A wire network of six cells at flux 1/2 per square

· 1 ·
2 3 4
5 · 6

Equal digits mark the unit squares of one cell, and thin wires follow the cells' outlines. With f = 1/2 flux quanta per square, bound the lowest eigenvalue λ of (−i d/ds − a)², where a is the vector potential along a wire and junctions are Kirchhoff. In a superconductor, λ sets the Little–Parks shift of Tc.

Bounds are rounded outwards (lower ones down, upper ones up). Percentages come from the printed bounds.

From the picture's lower left corner, the junctions are at A(1, 2), B(2, 2), C(0, 1), D(1, 1), E(2, 1), F(3, 1). A ring of length P whose flux is δ from an integer costs at least (2πδ/P)². Share out each wire's kinetic energy among rings:

cells enclosed | wires | P | flux | level | share | share×level ≥
1 | AB AB′ | 4 | 1/2 | π²/16 | 1/2 | 0.308
2 | AC AD CD | 4 | 1/2 | π²/16 | 1/2 | 0.308
3 | AB AD BE DE | 4 | 1/2 | π²/16 | 1/2 | 0.308
4 | BE BF EF | 4 | 1/2 | π²/16 | 1/2 | 0.308
5 | CD CD′ | 4 | 1/2 | π²/16 | 1/2 | 0.308
6 | EF EF′ | 4 | 1/2 | π²/16 | 1/2 | 0.308

No wire's shares may exceed 1 in all, and each wire collects share×level from every ring through it. The phase θ is for later.

wire | cells beside it | ℓ | θ = 2πf∫x dy | share used | cost per probability
AB | 1, 3 | 1 | 0 | 1 | 0.308 + 0.308 = 0.616
AB′ | 1 | 3 | −π | 1/2 | 0.308
AC | 2 | 2 | 0 | 1/2 | 0.308
AD | 2, 3 | 1 | −π | 1 | 0.308 + 0.308 = 0.616
BE | 3, 4 | 1 | −2π | 1 | 0.308 + 0.308 = 0.616
BF | 4 | 2 | −3π | 1/2 | 0.308
CD | 2, 5 | 1 | 0 | 1 | 0.308 + 0.308 = 0.616
CD′ | 5 | 3 | π | 1/2 | 0.308
DE | 3 | 1 | 0 | 1/2 | 0.308
EF | 4, 6 | 1 | 0 | 1 | 0.308 + 0.308 = 0.616
EF′ | 6 | 3 | π | 1/2 | 0.308

The cheapest wire bounds the whole, so λ ≥ 0.308, set by AB′, AC, BF, CD′, DE and EF′. From above, London's trial state has constant modulus. If its phase winds (0, 0, 1, 0, 1, 1) times around the cells, its loop currents 2πj obey Kirchhoff's equations, with lengths as resistances and winding − flux as the source:

4j₁ − j₃ = −1/2
4j₂ − j₃ − j₅ = −1/2
−j₁ − j₂ + 4j₃ − j₄ = 1 − 1/2
−j₃ + 4j₄ − j₆ = −1/2
−j₂ + 4j₅ = 1 − 1/2
−j₄ + 4j₆ = 1 − 1/2

Thus j = (−43, −33, 21, −33, 40, 40)/386, and Σj×(right side) = 105/386. Times 4π², over the total length 19, this gives λ ≤ 0.5653. The windings (0, 0, 1, 1, 1, 0) give the next-lowest value, 0.6363.

Solving on each wire gives an exact count. The levels below k² number Σ⌊kℓ/π⌋ plus the negative pivots of the Hermitian matrix with diagonal Σ cot kℓ and off-diagonals −Σexp(iθ)/sin kℓ.

Here every kℓ is below π, so only the pivots count.

k | pivots, A to F | count
0.6995 | 1.97, 1.89, 0.234, 0.879, 0.490, 0.0018 | 0
0.6996 | 1.97, 1.89, 0.232, 0.871, 0.483, −0.0011 | 1

The count gives 0.48930 ≤ λ ≤ 0.48945. The rings reach 63% of that upper bound, and London's exceeds it by 15%.

The three methods at this and other fields:

flux f | rings' bound, best shares | λ | London's bound | windings
1/20 | 0.00945 | 0.0141 to 0.0142 | 0.0142 | (0, 0, 0, 0, 0, 0)
1/10 | 0.0378 | 0.0564 to 0.0565 | 0.0567 | (0, 0, 0, 0, 0, 0)
1/5 | 0.118 | 0.222 to 0.223 | 0.227 | (0, 0, 0, 0, 0, 0)
3/10 | 0.154 | 0.352 to 0.353 | 0.413 | (0, 0, 1, 0, 0, 0)
2/5 | 0.213 | 0.463 to 0.464 | 0.562 | (0, 0, 1, 0, 0, 0)
1/2 | 0.308 | 0.48930 to 0.48945 | 0.566 | (0, 0, 1, 0, 1, 1)